Electrons at fillings 1/4, 2/5 and 2/3 of the n = 3 Landau level, in an inversion layer

Spin-polarized electrons on the infinite plane are confined to the n = 3 Landau level, with ν particles per flux quantum. Lengths are in magnetic lengths ℓ, and energies in e²/ℓ. The Coulomb law is averaged over a frozen Fang–Howard profile of density ∝ z² exp(−z/1.5). The pair potential v(r) has the transform v̂(k) = (2π/k)(8 + 13.5k + 6.75k²)/(8(1 + 1.5k)³). The level's form factor is F = 1 − (3/2)x + (3/8)x² − (1/48)x³, with x = k². We bound ε, the least interaction energy per particle less the uniform mean field, in this projected model.

Bounds are rounded outwards: lower ones and their terms down, and upper ones (the trial states' energies) up. Gaps and percentages come from the printed numbers.

The guiding centres Rⱼ have a structure factor s = ⟨|Σⱼ exp(ik·Rⱼ)|²⟩/N ≥ 0, averaged over angles and without the mean density's peak. Write x = k² and [f] = ∫s f exp(−x/2) dx. A particle has on average aₘ = 2ν − 2(−1)ᵐ + [Lₘ] ≥ 0 partners of relative angular momentum m, with Laguerre's Lₘ(x). The statistics make aₘ = 0 for even m. Pairs of holes can't be negative in number either, so aₘ ≥ 8 − 4/ν for odd m. With U = (1 − (3/2)x + (3/8)x² − (1/48)x³)² v̂/(4π), ε = ε₀ + [U]/2, where ε₀ = −½∫U exp(−x/2) dx = −0.146142, rounded down. Since s ≥ 0, any W ≤ U has [W] ≤ [U]. A certificate is a W whose moment the constraints bound from below. Interval arithmetic proves each inequality for all x > 0.

Those are the pair constraints. For three-fermion operators O, ⟨O†O + OO†⟩ ≥ 0 gives matrix conditions on the same unknowns. T2 is for a pair with odd m and a hole with angular momentum j about it, up to some m + j. Its diagonal is aₘ/4 + [ψ] ≥ 1, where ψ = 2(i!/(i + l)!) xˡ Lᵢ⁽ˡ⁾(x)² exp(−x/2), i = min(m, j) and l = |m − j|. T1 is for three particles, up to some total angular momentum, and starts with 3a₁ + a₃ ≥ 16 − 16/(3ν).

ν = 1/4.
W = 0.0057L₀ + 0.0023L₂ + 0.0009L₃ + 0.0024L₄ + 0.002L₅ + 0.0035L₆ + 0.0012L₇ = 0.018 − 0.0563x + 0.1171x²/2 − 0.1425x³/6 + 0.1069x⁴/24 − 0.0482x⁵/120 + 0.0119x⁶/720 − 0.0012x⁷/5040 ≤ U

x | 0.5 | 0.8 | 2 | 4.4 | 7 | 10.2 | 15
U | 0.02459 | 0.00012 | 0.02622 | 0.00036 | 0.05238 | 0.08214 | 0.4567
W | 0.00178 | −0.00003 | 0.00904 | 0.00007 | 0.03864 | 0.07568 | 0.2485

So [W] = 0.0196 − 0.036ν + 0.0009a₃ + 0.002a₅ + 0.0012a₇, and ε ≥ −0.14615 + 0.00530 = −0.14085.

ν = 2/5. Use T2 for m = 5 and j = 4, with ψ = (2/5)x(5 − 10x + 5x² − (5/6)x³ + (1/24)x⁴)² exp(−x/2). The optimum with pair constraints alone violates it, with a₅/4 + [ψ] = 0.745.
W = 0.00314L₀ + 0.00193L₂ + 0.00117L₄ + 0.000955L₅ + 0.00262L₆ + 0.00054L₇ + 0.00118ψ = 0.010355 − 0.032815x + 0.06914x²/2 − 0.08553x³/6 + 0.064145x⁴/24 − 0.028015x⁵/120 + 0.0064x⁶/720 − 0.00054x⁷/5040 + 0.00118ψ ≤ U

x | 0.5 | 0.8 | 2 | 4.6 | 7 | 10.4 | 15
U | 0.02459 | 0.00012 | 0.02622 | 1×10⁻⁶ | 0.05238 | 0.07564 | 0.4567
W | 0.00121 | −0.00004 | 0.00516 | −0.00002 | 0.03943 | 0.07552 | 0.4530

So [W] = 0.01591 − 0.02071ν + 0.00066a₅ + 0.00054a₇ + 0.00118(a₅/4 + [ψ] − 1), and ε ≥ −0.14615 + 0.00381 = −0.14234.

ν = 2/3.
W = 0.00343L₀ + 0.00231L₂ + 0.00129L₄ + 0.00084L₅ + 0.00277L₆ + 0.00076L₇ = 0.0114 − 0.03592x + 0.07596x²/2 − 0.09556x³/6 + 0.07364x⁴/24 − 0.03342x⁵/120 + 0.00809x⁶/720 − 0.00076x⁷/5040 ≤ U

x | 0.5 | 0.8 | 2 | 4.8 | 7 | 10.9 | 15
U | 0.02459 | 0.00012 | 0.02622 | 0.00047 | 0.05238 | 0.05601 | 0.4567
W | 0.00113 | −0.00001 | 0.00495 | 0.00042 | 0.04218 | 0.05565 | 0.3359

So [W] = 0.0044 + 0.00084(a₅ − 2) + 0.00076(a₇ − 2), and ε ≥ −0.146142 + 0.002200 = −0.143942.

Upper bounds come from Hartree–Fock states. Uniform occupation gives νε₀, and each density wave adds its direct energy less its exchange.

State | ν = 1/4 | ν = 2/5 | ν = 2/3
uniform occupation | −0.0365 | −0.0584 | −0.09742
stripes | −0.1260 (period 7.2) | −0.1327 (period 7.2) | −0.13823 (period 7.2)
triangular Wigner crystal | −0.1253 | −0.1300 | −0.13679 (of holes)
triangular crystal of 2-particle bubbles | −0.1322 | −0.1302 | −0.13846 (of holes)
triangular crystal of 3-particle bubbles | −0.1298 | −0.1341 | −0.14017 (of holes)
triangular crystal of 4-particle bubbles | −0.1185 | −0.1346 | −0.13884 (of holes)
triangular crystal of 5-particle bubbles | −0.1017 | −0.1316 | −0.13517 (of holes)

Optimized lower bounds follow, first from the pair constraints up to a given m, and last with one group of them left out.

Constraints | ν = 1/4 | ν = 2/5 | ν = 2/3 | Time
s ≥ 0 alone | −0.1462 | −0.1462 | −0.14615 | –
m ≤ 1 | −0.1462 | −0.1462 | −0.14615 | 0.05 s
m ≤ 3 | −0.1462 | −0.1462 | −0.14615 | 0.05 s
m ≤ 5 | −0.1462 | −0.1462 | −0.14615 | 0.06 s
m ≤ 7 | −0.1406 | −0.1425 | −0.14394 | 0.1 s
m ≤ 11 | −0.1394 | −0.1424 | −0.14378 | 0.1 s
m ≤ 15 | −0.1393 | −0.1423 | −0.14377 | 0.2 s
m ≤ 19 | −0.1393 | −0.1423 | −0.14377 | 0.2 s
pairs and T1 to 15 | −0.1393 | −0.1415 | −0.14377 | 0.3 s
pairs and T2 to 4 | −0.1393 | −0.1423 | −0.14372 | 0.2 s
pairs and T2 to 10 | −0.1388 | −0.1407 | −0.14306 | 0.7 s
pairs and T1 to 15 and T2 to 16 | −0.1386 | −0.1403 | −0.14288 | 1.7 s
m ≤ 19 without the statistics' zeros | −0.1394 | −0.1424 | −0.14380 | –
m ≤ 19 without aₘ ≥ 0 | −0.1421 | −0.1429 | −0.14377 | –
m ≤ 19 without hole pairs | – | – | −0.14433 | –

With gaps relative to the best trial state's gain over uniform occupation:
At ν = 1/4, −0.1386 ≤ ε ≤ −0.1322 (6.7%); T1 and T2 close 9.9% of the gap that pairs leave.
At ν = 2/5, −0.1403 ≤ ε ≤ −0.1346 (7.5%); T1 and T2 close 26% of the gap that pairs leave.
At ν = 2/3, −0.14288 ≤ ε ≤ −0.14017 (6.3%); T1 and T2 close 25% of the gap that pairs leave.

The first amplitudes at the relaxations' optima are uncertified, and 0 means under 0.0005.

m | 1 | 3 | 5 | 7
pseudopotential Vₘ | 0.231 | 0.208 | 0.189 | 0.171
ν = 1/4: aₘ with pair constraints | 1.24 | 0 | 0 | 0
with T1 and T2 | 1.25 | 0 | 0 | 0
in the best trial state | 1.00 | 0.05 | 0.28 | 0.75
ν = 2/5: aₘ with pair constraints | 1.99 | 0.97 | 0 | 0
with T1 and T2 | 1.83 | 0.87 | 0.60 | 0.55
in the best trial state | 1.82 | 1.04 | 0.90 | 1.04
ν = 2/3: aₘ with pair constraints | 3.00 | 2.03 | 2.00 | 2.00
with T1 and T2 | 2.79 | 2.26 | 2.11 | 2.08
in the best trial state | 2.75 | 2.30 | 2.23 | 2.47